Closed-form bounds for angular [3]phenylene in the Hubbard model

The molecule is C₁₈H₁₀, with the SMILES C1=CC=C2C(=C1)C1=CC=C3C4=CC=CC=C4C3=C21. Its 18 carbons, numbered in that order, have one π orbital each, and the 22 bonds are 1–2–3–4–5–6, 7–8–…–18, 1–6, 4–18, 5–7, 7–18, 10–17 and 11–16. The Hamiltonian is H = −t Σ hᵢⱼ + U Σ nᵢ↑nᵢ↓, where hᵢⱼ = Σσ (c†ᵢσ cⱼσ + h.c.) hops along a bond. Here t = 1 and U = 2, so energies are in units of t.

We bracket E₀, the lowest energy of this finite lattice model with 18 π electrons, from the bond graph and its spectrum. Working figures are rounded, while bounds come from interval arithmetic.

Bounds are rounded outwards (lower ones down, upper ones up), and working figures to the nearest. Gaps and percentages come from the printed bounds, and a percentage after “at least” is rounded down.

The graph is bipartite, with the nine atoms 1, 3, 5, 8, 10, 12, 14, 16 and 18 on one sublattice and nine on the other, so by Lieb's theorem the ground state has spin 0. Its adjacency matrix A has no zero eigenvalues, and the eigenvalues are ±x, where y = x² solves y⁹ − 22y⁸ + 193y⁷ − 881y⁶ + 2296y⁵ − 3511y⁴ + 3094y³ − 1466y² + 321y − 25 = 0. So x = 2.6640, 2.3053, 1.7299, 1.4634, 1.3564, 1.0798, 1, 0.5203 and 0.4220. Dropping the repulsion gives E₀ ≥ −2Σx ≥ −25.083.

At half filling the repulsion equals Σ(nᵢ − 1)². Give each atom all of its repulsion and half of each hop. Its d neighbours act as one orbital with hopping √d/2, so that star's lowest energy is 0.5 − √(0.25 + d). With 10 of degree 2 and eight of degree 3, E₀ ≥ −10×1.0000 − 8×1.3028 = −20.4224.

Langer and Mattis's bound splits H − 9 by spin, into two copies of Tσ + 0.5Σsᵢ(nᵢσ − ½), where Tσ is one spin's hopping and sᵢ = 2nᵢ,−σ − 1 = ±1 is conserved. With s the diagonal matrix of those signs, each is at least −½tr√(A² + 0.25 − 0.5(As + sA)). Changing sign on one sublattice reverses only the last term, so by concavity it can be dropped:
E₀ ≥ 9 − tr√(A² + 0.25) ≈ 9 − 2(2.7105 + 2.3589 + 1.8007 + 1.5465 + 1.4456 + 1.1899 + 1.1180 + 0.7216 + 0.6543) = −18.0920, and the certified bound is E₀ ≥ −18.093.

For upper bounds, let the two spins fill the negative levels of −A with opposite staggered potentials ±Δ. At Δ = 0.05, with ω = √(x² + Δ²), each eigenvalue ±x contributes −x²/ω to the hopping energy and Δ/ω to the total staggered moment.

x | eigenvalues | ω | x²/ω | Δ/ω
2.6640 | 2 | 2.6645 | 2.6635 | 0.0188
2.3053 | 2 | 2.3058 | 2.3048 | 0.0217
1.7299 | 2 | 1.7306 | 1.7292 | 0.0289
1.4634 | 2 | 1.4643 | 1.4625 | 0.0341
1.3564 | 2 | 1.3573 | 1.3555 | 0.0368
1.0798 | 2 | 1.0810 | 1.0786 | 0.0463
1.0000 | 2 | 1.0012 | 0.9988 | 0.0499
0.5203 | 2 | 0.5227 | 0.5179 | 0.0957
0.4220 | 2 | 0.4250 | 0.4190 | 0.1176

The hopping energy is −25.0596, and the moment per atom is m = 0.04998. Each atom's double occupancy is (1 − mᵢ²)/4, and uneven moments only lower the total, so this spin-density wave's repulsion is at most 9(1 − m²) ≈ 8.9775, and E₀ ≤ −16.082.

The free determinant Φ can also be mixed with Σ(nᵢ↑ − ½)(nᵢ↓ − ½)Φ. Φ's bond orders pᵢⱼ = (sign A)ᵢⱼ are 0.676 (1–2), 0.636 (1–6), 0.635 (2–3), 0.666 (3–4), 0.549 (4–5), 0.301 (4–18), 0.664 (5–6), 0.303 (5–7), 0.703 (7–8), 0.492 (7–18), 0.587 (8–9) and 0.700 (17–18) up to symmetry. Before rounding, they have Σp⁴ = 3.118 over all pairs and Σp³ = 4.745 over bonds. By Wick's theorem the new state has norm² v = (18 + 2×3.118)/16 = 1.515, and lies (25.082 + 2×4.745)/(4v) = 5.705 above Φ. This two-state mixture has about −16.082 + 2.8525 − √(2.8525² + 4v), and gives E₀ ≤ −16.997.

With the two-state mixture, −18.093 ≤ E₀ ≤ −16.997, a gap of 6.4% of that state's binding energy from separate atoms. A matrix-product state of bond dimension 200 reaches −17.261, so at least 24% of that gap is on the upper side. Redoing the closed-form constructions at other U, with Δ retuned (to 0, the free determinant, for U ≤ 1), gives:

U | E₀ ≥ | ≤ spin-density wave | ≤ two-state mixture | gap to the best of these
0.5 | −22.972 | −22.832 | −22.897 | 0.33%
1 | −21.127 | −20.582 | −20.836 | 1.4%
4 | −13.826 | −9.899 | −9.919 | 39%
8 | −9.084 | −5.338 | 3.520 | 70%
16 | −5.172 | −2.728 | 29.873 | 90%